Contact forces on a line: energy bounds for ABCD with masses 1 : 6 : 1 : 3

Particles on a continuous line, at zero total momentum, have H = Σpᵢ²/2mᵢ − Σgᵢⱼ δ(xᵢ − xⱼ), with ħ = 1, masses m_A = 1, m_B = 6, m_C = 1 and m_D = 3, and couplings g_AB = 1, g_AC = 2, g_AD = −1, g_BC = 3, g_BD = 0 and g_CD = 2. Bound the bottom E of the spectrum of ABCD, and test its stability.

Bounds given as decimals are rounded outwards (lower ones down, upper ones up), and decimal values of ε down. Percentages come from the printed numbers.

Pairs. If the kinetic energy is shared out as Σaᵢⱼpᵢⱼ², with pᵢⱼ conjugate to xᵢ − xⱼ, each attractive pair contributes at least −g²/4a. With μ the reduced mass, the naive a = 1/(6μ) drops the pairs' overall motion, and Hall and Post's a = (mᵢ + mⱼ)/(2μΣm) does not. Their optimized version also mixes spectators' momenta into each pᵢⱼ (particles are numbered alphabetically). Percentages are gaps to the best upper bound, relative to its size.
The attractive pairs AB, AC, BC and CD get a = (7/36, 1/3, 7/36, 2/9) and E ≥ −9/7 − 3 − 81/7 − 9/2 = −285/14 (160%), or a = (49/132, 2/11, 49/132, 8/33) and E ≥ −33/49 − 11/2 − 297/49 − 33/8 ≥ −16.360 (109%). With p₁₂ = (p₁ − p₂)/2 − (131/360)p₃ − (13/36)p₄, p₁₃ = (p₁ − p₃)/2 − (101/420)p₂ − (9/35)p₄, p₂₃ = (p₂ − p₃)/2 + (15/79)p₁ + (11/79)p₄ and p₃₄ = (p₃ − p₄)/2 + (10/71)p₁ + (41/284)p₂, the shares can be a = (0.24729, 0.52653, 0.48815, 0.43572), rounded down, and E ≥ −9.815 (25%).

Orderings. Cut space into the orderings of the particles, and split each contact's g into shares y and y′ for the two orderings that meet there. In one ordering, give the particles numbers u that step up by y from left to right. Completing the squares |∂ᵢΨ + 2mᵢuᵢΨ|², with Σmu shifted to 0, absorbs those shares and leaves the energy ε = −2[Σmu² − (Σmu)²/Σm], so E ≥ min ε. One choice is y = g/2. Another is Barta's, 2mᵢuᵢ = −∂ᵢ ln ψ for ψ = exp(−Σκᵢⱼ|xᵢ − xⱼ|) with κ = μg, and then ε is ψ's local energy. Mirror images are counted together.
Here κ = 6/7 (AB), 1 (AC), −3/4 (AD), 18/7 (BC), 0 (BD) and 3/2 (CD).
ordering | ε for y = g/2 | 2mu from ψ | its ε
ABCD | −323/11 | −31/28, −12/7, 29/14, 3/4 | −3.097
ABDC | −27/11 | −31/28, −12/7, −9/4, 71/14 | −1427/98
ACBD | −155/11 | −31/28, −43/14, 24/7, 3/4 | −6.404
ACDB | −92/11 | −31/28, −43/14, 3/4, 24/7 | −6.404
ADBC | −47/11 | −31/28, −9/4, −12/7, 71/14 | −1427/98
ADCB | −28 | −31/28, −9/4, −1/14, 24/7 | −239/98
BACD | −287/11 | −24/7, 17/28, 29/14, 3/4 | −3.404
BADC | −23/11 | −24/7, 17/28, −9/4, 71/14 | −1457/98
BCAD | −251/11 | −24/7, 1/14, 73/28, 3/4 | −4.475
BDAC | −1 | −24/7, −3/4, −25/28, 71/14 | −14.332
CABD | −47/11 | −71/14, 25/28, 24/7, 3/4 | −14.332
CBAD | −53/11 | −71/14, 12/7, 73/28, 3/4 | −16.597
Halving is limited by ABCD, where u = (0, 1/2, 2, 3) and E ≥ −2[65/2 − 14²/11] = −323/11 (275%). Barta's choice is limited by CBAD, and gives E ≥ −16.597 (112%).

Best shares. Maximizing min ε, with y + y′ ≥ g at each contact, is a convex problem, whose solution is rounded here. The last column compares its multipliers with the orderings' probabilities in the best one-term trial state, each rounded so that they add up to 1.
ordering | y | ε | probability
ABCD | 0.77, 1.27, −0.24 | −8.434 | 0.122 / 0.178
ABDC | 0.44, −0.26, 2.24 | −8.529 | 0.136 / 0.089
ACBD | −0.2, 1.73, −0.06 | −8.538 | 0.143 / 0.162
ACDB | −0.39, 1.75, 0.06 | −8.493 | 0.058 / 0.073
ADBC | −0.01, 0.26, 2.02 | −8.514 | 0.090 / 0.089
ADCB | 0.24, 0.25, 0.98 | −8.466 | 0.051 / 0.080
BACD | 0.23, 1.24, −0.21 | −8.494 | 0.045 / 0.065
BADC | 0.56, −0.68, 2.21 | −8.497 | 0.055 / 0.032
BCAD | 1.2, 0.76, −1.24 | −8.528 | 0.067 / 0.065
BDAC | 0.07, −0.32, 2.39 | −8.512 | 0.033 / 0.029
CABD | 2.2, −0.02, −0.07 | −8.514 | 0.088 / 0.066
CBAD | 1.8, 1.02, −0.99 | −8.480 | 0.112 / 0.072
So E ≥ −8.538, and with six decimals in y, E ≥ −8.501 (8.5%, 0.08 s).

Upper bounds. The state exp(−Σ c × gap between neighbours) is continuous if each rate c depends only on the two groups that the gap separates, and an ordering then has weight Π1/c, as does its mirror image.
Barta's ψ has c = 31/28 (A|BCD), 24/7 (B|ACD), 71/14 (C|ABD), 3/4 (D|ABC), 79/28 (AB|CD), 117/28 (AC|BD) and 47/14 (AD|BC), and the weighted mean of its unrounded ε gives E ≤ −6.522. Rates (1.7, 4.7, 4.2, 2.1, 4.1, 4.5, 4.1) give −7.607, and a sum of six such terms gives −7.834 (2.8 s).

Result. The same method bounds the fragments, whose energies are the break-up thresholds. For the whole cluster, −8.501 ≤ E ≤ −7.834. The thresholds obey E(ABC) ≥ −6.552, E(BCD) ≥ −6.513, E(BC) + E(AD) ≥ −3.858 and E(ACD) ≥ −2.409, and the rest are no lower than the last, so ABCD is stable by at least 1.2.